Using the spin of an open shell in a 2-RDM bound: 5 electrons in 6 orbitals of the radical C=C=[SiH] with its H4–C1–C2–Si dihedral at 125°

The radical C₂H₃Si (SMILES C=C=[SiH], with its heavy atoms numbered from the left), turned about its C1–C2 bond so that the dihedral H4–C1–C2–Si is 125° (from 175°). Bond lengths in Å: C1–C2 1.31; C2–Si 1.78. We keep 5 electrons in 6 localized ROHF/cc-pVDZ orbitals of the doublet, and freeze the other 24. Filled in the mean field: 1 = σ(C2–Si), 2 = π(C1–C2). Half filled: 3 = p(C2). Empty: 4 = p(Si), 5 = π*(C1–C2), 6 = σ*(C2–Si).

H = Σ h_pq E_pq + ½ Σ (pq|rs)(E_pq E_rs − δ_qr E_ps), where E_pq = a_p†a_q + b_p†b_q, and a and b annihilate up and down electrons. Our bounds are for this finite model, defined by these rounded integrals, with h_pq = h_qp, (pq|rs) = (qp|rs) = (rs|pq) and all others zero. Repulsion integrals under 10 were replaced by their mean field. All energies are in millihartree.
h11 = −2484, h22 = −1949, h33 = −1938, h44 = −1266, h55 = −1672, h66 = −1374, h12 = −50, h13 = −14, h15 = 10, h16 = −333, h23 = 1, h24 = 113, h25 = 308, h26 = −23, h34 = 76, h35 = 3, h36 = 93, h45 = −7, h46 = −16, h56 = −27
(11|11) = 635, (11|22) = 383, (11|33) = 457, (11|44) = 318, (11|55) = 397, (11|66) = 470, (22|22) = 431, (22|33) = 380, (22|44) = 237, (22|55) = 452, (22|66) = 306, (33|33) = 464, (33|44) = 260, (33|55) = 395, (33|66) = 362, (44|44) = 361, (44|55) = 227, (44|66) = 330, (55|55) = 510, (55|66) = 311, (66|66) = 421
(12|12) = 32, (13|13) = 56, (15|15) = 38, (16|16) = 94, (23|23) = 14, (24|24) = 24, (25|25) = 128, (26|26) = 11, (34|34) = 10, (35|35) = 14, (36|36) = 23, (45|45) = 11, (46|46) = 24, (56|56) = 14
(11|12) = 15, (11|15) = −10, (11|16) = 108, (11|24) = −14, (11|25) = −125, (11|34) = −19, (11|36) = −19, (11|45) = 29, (11|56) = −12, (22|16) = 70, (22|24) = −50, (22|25) = −15, (22|26) = 13, (22|34) = −19, (22|36) = −28, (33|13) = 14, (33|16) = 93, (33|24) = −35, (33|25) = −83, (33|26) = 10, (33|34) = −29, (33|36) = −26, (33|45) = 25, (33|56) = −12, (44|12) = 14, (44|13) = −11, (44|16) = −21, (44|24) = 29, (44|25) = −40, (44|34) = 11, (55|16) = 89, (55|24) = −62, (55|26) = 15, (55|34) = −23, (55|36) = −30, (66|12) = 15, (66|13) = −19, (66|15) = −12, (66|16) = 48, (66|25) = −86, (66|45) = 22
(12|15) = −33, (12|46) = −15, (12|56) = −15, (13|36) = 18, (14|46) = −10, (15|46) = 13, (15|56) = 18, (16|24) = −28, (16|25) = −41, (16|34) = −17, (16|36) = −20, (16|45) = 15, (23|35) = −12, (24|34) = 10, (25|45) = −34, (26|56) = −10

How cheaply can we narrow the window on the energy E of the lowest doublet, and how much comes from its spin alone? The variational 2-RDM (two-electron reduced density matrix) lower bound, or bootstrap, is a semidefinite program. Its unknowns are the one- and two-body moments (expectation values), and it minimizes ⟨H⟩ under conditions that the true state meets. The moments that it finds, the minimizer, need not be those of any state. They can be taken real, and averaged over spin rotations. For an open shell, averaging over rotations makes the program smaller but the bound weaker. We start with the sum rules ⟨N⟩ = 5, ⟨E_pq N⟩ = 5⟨E_pq⟩ and ⟨S²⟩ = ¾, and with ⟨O†O⟩ ≥ 0 for every O that removes two electrons (the P condition), adds two (Q) or moves one (G). Our plan from the start is to take the state with Sz = S in place of the average over rotations. In the first step we compare that with some cheap conditions, and then we set a target for the gap. At each later step we try further conditions, going on to larger ones, up to a limit, if none gains much. We shortlist them by their results, and from that list keep the cheapest that meets the target, or else the cheapest that gains at least two thirds as much as the best.

For orbital 1, say, α1 = a1†a1, β1 = b1†b1, α1′ = 1 − α1, n1 = E11, m1 = 2 − n1, q1 = n1 − 1, S1 is its spin, and z1, s1 and d1 project on zero, single and double occupation. A configuration lists the number of electrons in each orbital. The upper bound comes from a trial state, here the lowest doublet eigenvector, at −6705.813. Its main configurations, with their weights rounded down, are 221000 94.6%, 201020 3.0%, 211010 0.57%, 021002 0.30%, 111011 0.25%, 201110 0.18%. Numbers are computed in floating point unless they are called proved. Proved bounds are rounded outwards. Unproved energies and gains can be off by 1 in their last digit, as we round them so that they add up. Working uses the printed numbers, an expectation value given without working uses the unrounded moments, and a 0 may be a small number rounded.

Step 1. P, Q and G give −6712.047, which leaves a gap of 6.234. We show a few of the moments, rounded, in units of 10⁻⁴. We mostly pick ones that differ a lot from the trial state's, or that a test below depends on.
moment | meaning | trial state | minimizer
q3 | excess electrons in p(C2) | −36 | −139
s3 | p(C2) singly occupied | 9963 | 9858
m2n5 | holes in π(C1–C2) times electrons in π*(C1–C2) | 1375 | 1532
S2·S3 | spin correlation of π(C1–C2) and p(C2) | −24 | 29
E61 | an electron from σ(C2–Si) to σ*(C2–Si) | −62 | −58
E51² | a pair from σ(C2–Si) to π*(C1–C2) | −427 | −1021
E32E53 | electrons from π(C1–C2) to p(C2) and from p(C2) to π*(C1–C2) | 1001 | 1578
Against the trial state, the minimizer changes the terms of H that move no electrons by +8.69. Among the others, it saves most on moving an electron from σ(C2–Si) to σ*(C2–Si) (−2.75), then a pair from σ(C2–Si) to π*(C1–C2) (−2.26), then two electrons from σ(C2–Si) and π(C1–C2) to π*(C1–C2) and σ*(C2–Si) (−1.80).

To find the numbered tests, we scan thousands of simple inequalities and equations at the minimizer, and pick a few that it breaks, favouring short ones with a large estimated gain.

Erdahl's T1 condition is ⟨O†O + OO†⟩ ≥ 0 for any sum O of products of three annihilators. The three-body terms cancel.
(1) This tests the amplitude for moving an electron from π(C1–C2) to π*(C1–C2) with the T1 operators u = a2b3a5, v = a2b2a3 and w = a3a5b5, writing (u,v) for ⟨u†v + vu†⟩.
(u,u) = ⟨α2β3α5 + α2′β3′α5′⟩ = ⟨¼ m2 + ¼ n5 − ¼ m2q3 − ¼ m2n5 + ¼ q3n5 − ⅓ S2·S3 + ⅓ S2·S5 − ⅓ S3·S5⟩ = ¼(831) + ¼(806) − ¼(−124) − ¼(1532) + ¼(−129) − ⅓(29) + ⅓(−4) − ⅓(−4) ≈ 15.3
(v,v) = ⟨α2β2α3 + α2′β2′α3′⟩ = ⟨½ − ½ m2 + ½ q3 + z2 − ½ m2q3⟩ = 5000 − ½(831) + ½(−139) + 389 − ½(−124) = 4966
(w,w) = ⟨α3α5β5 + α3′α5′β5′⟩ = ⟨½ − ½ q3 − ½ n5 + d5 + ½ q3n5⟩ = 5000 − ½(−139) − ½(806) + 361 + ½(−129) = 4963
(u,v) = ⟨a5†b3†b2a3⟩ = ⟨⅙ E52 + ⅙ E52q3 + ⅓ E32E53⟩ = ⅙(162) + ⅙(3) + ⅓(1578) = 553.5
(u,w) = ⟨−a3†b5†b3a2⟩ = ⟨−⅙ E52 − ⅙ E52q3 − ⅓ E32E53⟩ = −⅙(162) − ⅙(3) − ⅓(1578) = −553.5
(v,w) = ⟨a5†b5†b2a2⟩ = ⟨½ E52²⟩ = ½(−3532) = −1766
For O = 13u − v + w, (O,O) = 169(15.3) + 4966 + 4963 − 26(553.5) + 26(−553.5) − 2(−1766) ≈ −12735, which is impossible. The trial state gives 4815. Mixing in 12735/17550 ≈ 73% of the trial state would repair it, so alone it can close at most that much of the gap.

T2 is like T1, but for products of a creator followed by two annihilators. T2′ extends T2 by letting each of its two squares add its own single annihilators, on any of the same orbitals, to O. Three sets in braces give the orbitals for each of O's three factors. We can ask that a few orbitals have a positive reduced density matrix, with only the electron numbers and spins that the other orbitals can complete. Its higher moments are new unknowns, shared with any other condition on those orbitals.
A condition's cost is its number of Lagrange multipliers: one for an equation or inequality, and r(r + 1)/2 for each spin block with r rows, which makes 2034 for P, Q and G. Its least eigenvalue is that of its matrix at the current minimizer, in the moments' units, with a row for each distinct product of operators. Its gain is the rise in the bound when we add it and solve again. A density matrix has a row for each allowed state. Higher moments are chosen to make the least eigenvalue as large as possible, even where kept conditions share them.
Instead of averaging over rotations, we can take the member |ψ⟩ of the multiplet with Sz = S. Its up and down moments are then separate unknowns, the sum rules say that N↑ − 3, N↓ − 2 and S₊ = Σ a_p†b_p annihilate it, and each block has one change in Sz instead of one spin.
To search for good orbitals for a type of condition, we estimate the gains of many choices, solve with up to three of the most promising, and list the best. Other candidates may just take the orbitals of a numbered test. In all we solve with 9 conditions, and list 6.
condition | cost | least eigenvalue | gain
(1) alone | 1 | – | 0.759
T1 on {2,5}{2,5}{3,5} | 22 | −128 | 0.851
density matrix of {2,3,5} | 104 | −14 | 1.381
density matrix of {1,3,6} | 104 | −4.9 | 1.618
T2′ on {2,3,5}†{2,3}{2,5} | 423 | −181 | 1.274
P, Q and G for Sz = S | 5772 | – | 3.680
Taking Sz = S gains most in this table, but we put a low cap on the others' cost. Adding all of T1 instead would gain 4.246 at a cost of 2695. As planned, we take Sz = S from now on, and the gap falls to 2.554. We set a target of 0.3.

Step 2.
moment | meaning | trial state | minimizer
n4 | electrons in p(Si) | 86 | 137
m1n6 | holes in σ(C2–Si) times electrons in σ*(C2–Si) | 205 | 262
α3 − β3 | spin density of p(C2) | 9865 | 9815
α4 − β4 | spin density of p(Si) | 25 | 57
E31E63 | electrons from σ(C2–Si) to p(C2) and from p(C2) to σ*(C2–Si) | −413 | −585

(2) This tests the amplitude for moving a pair from σ(C2–Si) to π*(C1–C2) with the T1 operators u = a1b1a6, v = a1b1a5 and w = a5b5a6.
(u,u) = ⟨α1β1α6 + α1′β1′α6′⟩ = ⟨α6 + α1′β1′ − α1′α6 − β1′α6⟩ = 87 + 56 − 80 − 59 = 4
(v,v) = ⟨α1β1α5 + α1′β1′α5′⟩ = ⟨α5 + α1′β1′ − α1′α5 − β1′α5⟩ = 398 + 56 − 36 − 51 = 367
(w,w) = ⟨α5β5α6 + α5′β5′α6′⟩ = ⟨1 − α5 − β5 − α6 + α5β5 + α5α6 + β5α6⟩ = 10000 − 398 − 369 − 87 + 333 + 34 + 22 = 9535
(u,v) = ⟨a6†a5 − a6†a5α1′ − a6†a5β1′⟩ = 41 − 4 − 4 = 33
(u,w) = ⟨a5†b5†b1a1⟩ = −389
(v,w) = ⟨−a6†b5†b1a1⟩ = 9
For O = 20u − 2v + w, (O,O) = 400(4) + 4(367) + 9535 − 80(33) + 40(−389) − 4(9) = −5633, which is impossible. The trial state gives 3485.

(3) In a doublet, the spins of σ(C2–Si) and σ*(C2–Si) are correlated equally along every axis, since 3 S1z S6z − S1·S6 has spin 2, which can't couple ½ to ½.
⟨3 S1z S6z − S1·S6⟩ = ⟨−½ α1′α6 + ½ β1′α6 + ½ α1′β6 + a1†b6†b1a6 − ½ β1′β6⟩ = −½(80) + ½(59) + ½(40) + 25 − ½(83) = −7, which is impossible.

(4) This tests the amplitude for moving an electron from σ(C2–Si) to σ*(C2–Si) with the T2 operators u = b6†a1a6, v = b3†a3a6 and w = b6†a1a5.
(u,u) = ⟨α1α6β6′ + α1′α6′β6⟩ = ⟨α6 − α1′α6 + α1′β6 − α6β6⟩ = 87 − 80 + 40 − 45 = 2
(v,v) = ⟨α3β3′α6 + α3′β3α6′⟩ = ⟨β3 − α3β3 + α3α6 − β3α6⟩ = 63 − 1 + 51 − 17 = 96
(w,w) = ⟨α1α5β6′ + α1′α5′β6⟩ = ⟨α5 − α1′α5 + α1′β6 − α5β6⟩ = 398 − 36 + 40 − 30 = 372
(u,v) = ⟨−a3†b6†b3a1⟩ = 32
(u,w) = ⟨a6†a5 − a6†a5α1′ − a6†a5β6⟩ = 41 − 4 − 3 = 34
(v,w) = 0
For O = 11u − 3v − w, (O,O) = 121(2) + 9(96) + 372 − 66(32) − 22(34) + 6(0) = −1382, which is impossible. The trial state gives 658. So alone it can close at most 1382/2040 ≈ 68% of the gap.

Braces limit O to some orbitals. Spin-resolved P, Q and G count only the part of O|ψ⟩ whose spin equals its Sz = M ≥ 0. With O′ = [S₊, O] and O″ = [S₊, O′], its squared norm is ⟨O†O⟩ − ⟨O′†O′⟩/(2M + 2) + ⟨O″†O″⟩/(2(2M + 2)(2M + 3)). The quadrupole sum rules say that all two-body operators of spin 2 have zero expectation in a doublet.
We solve with 16 conditions, and list 12.
condition | cost | least eigenvalue | gain
(4) alone | 1 | – | 0.077
(4) with any coefficients | 6 | −10 | 0.077
(2) with any coefficients | 6 | −14 | 0.203
T1 on {1,5}{1,5}{5,6} | 58 | −14 | 0.222
T1 on {1,5,6} | 92 | −15 | 0.242
T2 on {2,4,5}†{1}{6} | 102 | −3.9 | 0.009
T2 on {1,2} | 116 | 17 | 0.000
quadrupole sum rules | 120 | – | 0.442
density matrix of {1,5,6} | 218 | – | 0.374
spin-resolved Q | 786 | −11 | 0.030
spin-resolved P | 786 | −9.8 | 0.053
spin-resolved G | 3294 | −31 | 0.580
We keep the quadrupole sum rules, and the gap falls to 2.112.

Step 3.
moment | meaning | trial state | minimizer
m2n5 | holes in π(C1–C2) times electrons in π*(C1–C2) | 1375 | 1436
n4n5 | electrons in p(Si) times electrons in π*(C1–C2) | 22 | 101
α3 − β3 | spin density of p(C2) | 9865 | 9816
α4 − β4 | spin density of p(Si) | 25 | 50
E51² | a pair from σ(C2–Si) to π*(C1–C2) | −427 | −757

(5) This tests the amplitude for moving a pair from σ(C2–Si) to π*(C1–C2) with the T1 operators u = a2a5b5, v = b1a4a6, w = a2a4b4 and x = a1b1a2.
(u,u) = ⟨α2α5β5 + α2′α5′β5′⟩ = ⟨α2′ − α2′α5 − α2′β5 + α5β5⟩ = 374 − 356 − 336 + 333 = 15
(v,v) = ⟨β1α4α6 + β1′α4′α6′⟩ = ⟨β1′ − β1′α4 − β1′α6 + α4α6⟩ = 96 − 25 − 56 + 17 = 32
(w,w) = ⟨α2α4β4 + α2′α4′β4′⟩ = ⟨α2′ − α2′α4 − α2′β4 + α4β4⟩ = 374 − 55 − 22 + 16 = 313
(x,x) = ⟨α1β1α2 + α1′β1′α2′⟩ = ⟨1 − α1′ − β1′ − α2′ + α1′β1′ + α1′α2′ + β1′α2′⟩ = 10000 − 82 − 96 − 374 + 54 + 27 + 38 = 9567
(u,v) = 0
(u,w) = ⟨a5†b5†b4a4⟩ = 54
(u,x) = ⟨a5†b5†b1a1⟩ = −379
(v,w) = ⟨−a6†b1†b4a2⟩ = −5
(v,x) = ⟨−a4†a6†a2a1⟩ = 300
(w,x) = ⟨a4†b4†b1a1⟩ = 33
For O = 19u − 7v − 3w + x, (O,O) = 361(15) + 49(32) + 9(313) + 9567 − 266(0) − 114(54) + 38(−379) + 42(−5) − 14(300) − 6(33) = −5799, which is impossible. The trial state gives 6731. So alone it can close at most 5799/12530 ≈ 46% of the gap.

We solve with 19 conditions, and list 12. From a long list like this one we also drop some at random, but never the best of all.
condition | cost | least eigenvalue | gain
(5) alone | 1 | – | 0.062
(5) with any coefficients | 10 | −13 | 0.065
T1 on {2,4,5} | 92 | −15 | 0.140
T2 on {2,4,5}†{1}{6} | 102 | −1.7 | 0.001
T2 on {1,6} | 116 | −1.3 | 0.002
density matrix of {1,5,6} | 218 | – | 0.214
T1 on {1,2}{5,6}{1,2,6} | 362 | −9.7 | 0.129
T1 on {1,2,4,5} | 620 | −29 | 0.430
spin-resolved P | 786 | −4.1 | 0.072
spin-resolved Q | 786 | −5.7 | 0.027
density matrices of {1,2,6}, {1,3,6}, {1,5,6} and {2,4,5} | 872 | – | 0.778
spin-resolved G | 3294 | −12 | 0.246
We keep the density matrices of {1,2,6}, {1,3,6}, {1,5,6} and {2,4,5}, and the gap falls to 1.334.

Step 4.
moment | meaning | trial state | minimizer
n4 | electrons in p(Si) | 86 | 116
s3 | p(C2) singly occupied | 9963 | 9937
α3 − β3 | spin density of p(C2) | 9865 | 9833
α4 − β4 | spin density of p(Si) | 25 | 38
E51² | a pair from σ(C2–Si) to π*(C1–C2) | −427 | −592
Against the trial state, the minimizer changes the terms of H that move no electrons by +3.35. Among the others, it saves most on moving a pair from σ(C2–Si) to π*(C1–C2) (−0.63), then a pair from π(C1–C2) to π*(C1–C2) (−0.58), then two electrons from σ(C2–Si) and π(C1–C2) to π*(C1–C2) and σ*(C2–Si) (−0.52).

A triangle inequality says that the probabilities of an occupation pattern on three spin orbitals and of its opposite have a nonnegative sum.
We solve with 21 conditions, and list 12.
condition | cost | least eigenvalue | gain
T2 on {1,2} | 116 | 21 | 0.000
density matrix of {1,2,5} | 218 | – | 0.257
T1 on {1}{2,5,6}{1,2,5,6} | 252 | −6.9 | 0.032
T1 on {1,2,4,5} | 620 | −11 | 0.190
spin-resolved P | 786 | −3.5 | 0.039
spin-resolved Q | 786 | −4.9 | 0.009
all triangle inequalities | 880 | 3.6 | 0.000
T2 on {1,2,4,5}†{1,6}{1,2,6} | 2136 | −7.0 | 0.080
T1 on {2,4,5}{2,4,5}{1,3,4,5,6} | 2180 | −17 | 0.276
T1 on {1,2,4,5,6} | 2660 | −17 | 0.477
spin-resolved G | 3294 | −8.2 | 0.106
T2 on {1,2,5,6}†{1,2}{1,2,5,6} | 5112 | −8.6 | 0.056
We keep T1 on {1,2,4,5,6}, and the gap falls to 0.857.

Step 5.
moment | meaning | trial state | minimizer
n4 | electrons in p(Si) | 86 | 111
s3 | p(C2) singly occupied | 9963 | 9941
α3 − β3 | spin density of p(C2) | 9865 | 9837
α4 − β4 | spin density of p(Si) | 25 | 38
E61E52 | electrons from σ(C2–Si) to σ*(C2–Si) and from π(C1–C2) to π*(C1–C2) | 978 | 1039

We solve with 12 conditions, and list 9.
condition | cost | least eigenvalue | gain
density matrix of {1,2,3} | 218 | – | 0.001
spin-resolved P | 786 | −1.8 | 0.021
spin-resolved Q | 786 | −0.15 | 0.002
T1 on {1,2,3,4,5} | 2660 | −9.0 | 0.066
spin-resolved G | 3294 | −6.7 | 0.071
T1 on {1,2,3,5}{1,2,3,5}{2,3,4,5,6} | 4964 | −10 | 0.162
all of T1 | 8610 | −12 | 0.364
T2′ on {2,3,4,5} | 9912 | −5.9 | 0.048
T2′ on {1,2,3,4,5,6}†{2,3}{2,3,4,5} | 14040 | −6.2 | 0.067
We keep all of T1, and the gap falls to 0.493.

Step 6.
moment | meaning | trial state | minimizer
n4 | electrons in p(Si) | 86 | 105
s3 | p(C2) singly occupied | 9963 | 9949
α3 − β3 | spin density of p(C2) | 9865 | 9845
α4 − β4 | spin density of p(Si) | 25 | 36
E61E52 | electrons from σ(C2–Si) to σ*(C2–Si) and from π(C1–C2) to π*(C1–C2) | 978 | 1028

We solve with 10 conditions, and list 9.
condition | cost | least eigenvalue | gain
spin-resolved P | 786 | −0.51 | 0.007
spin-resolved Q | 786 | −0.08 | 0.000
T1 on {1,2,3,4,5} | 2660 | 0.77 | 0.000
spin-resolved G | 3294 | −2.4 | 0.032
T1 on {1,2,3,5}{1,2,3,5}{2,3,4,5,6} | 4964 | 0.02 | 0.000
T2′ on {1,2,5,6} | 9912 | −0.96 | 0.008
T2 on {1,2,3,5,6}†{1,6}{2,3,5,6} | 13470 | −1.1 | 0.028
T2 on {1,2,3,4,5,6}†{1,2,5}{1,2,4,5,6} | 35550 | −5.7 | 0.159
all of T2 | 102132 | −8.6 | 0.453
The last addition has cut the gain of T1 on {1,2,3,4,5} from 0.066 to 0.000. We keep all of T2, and the gap falls to 0.040.

That meets the target. All three spin-resolved conditions and the quadrupole sum rules, in place of our additions, would leave 1.826. Leaving out each addition in turn would lose 0.002, 0.000, 0.000, 0.000 and 0.453. So all of T1, the costliest that the target can spare, could now be dropped, which would save 8610 and leave a gap of 0.040. For comparison, P, Q and G for Sz = S would leave 0.582 with all of T1 at a cost of 8610, or 0.042 with all of T2′ at a cost of 109632.

For the conditions that we kept, the Lagrange multipliers write H as a constant plus terms with nonnegative expectation values (a sum-of-squares certificate, too long to print). Rounding them and the trial state, checking in exact arithmetic and rounding the result outwards proves −6705.853 ≤ E ≤ −6705.813.
Evaluating the certificate in the trial state shows where the remaining gap is, rounded so as to add up: 0.002 in P, 0.008 in G, 0.002 in all of T1 and 0.028 in all of T2. The other conditions have under 0.001 each.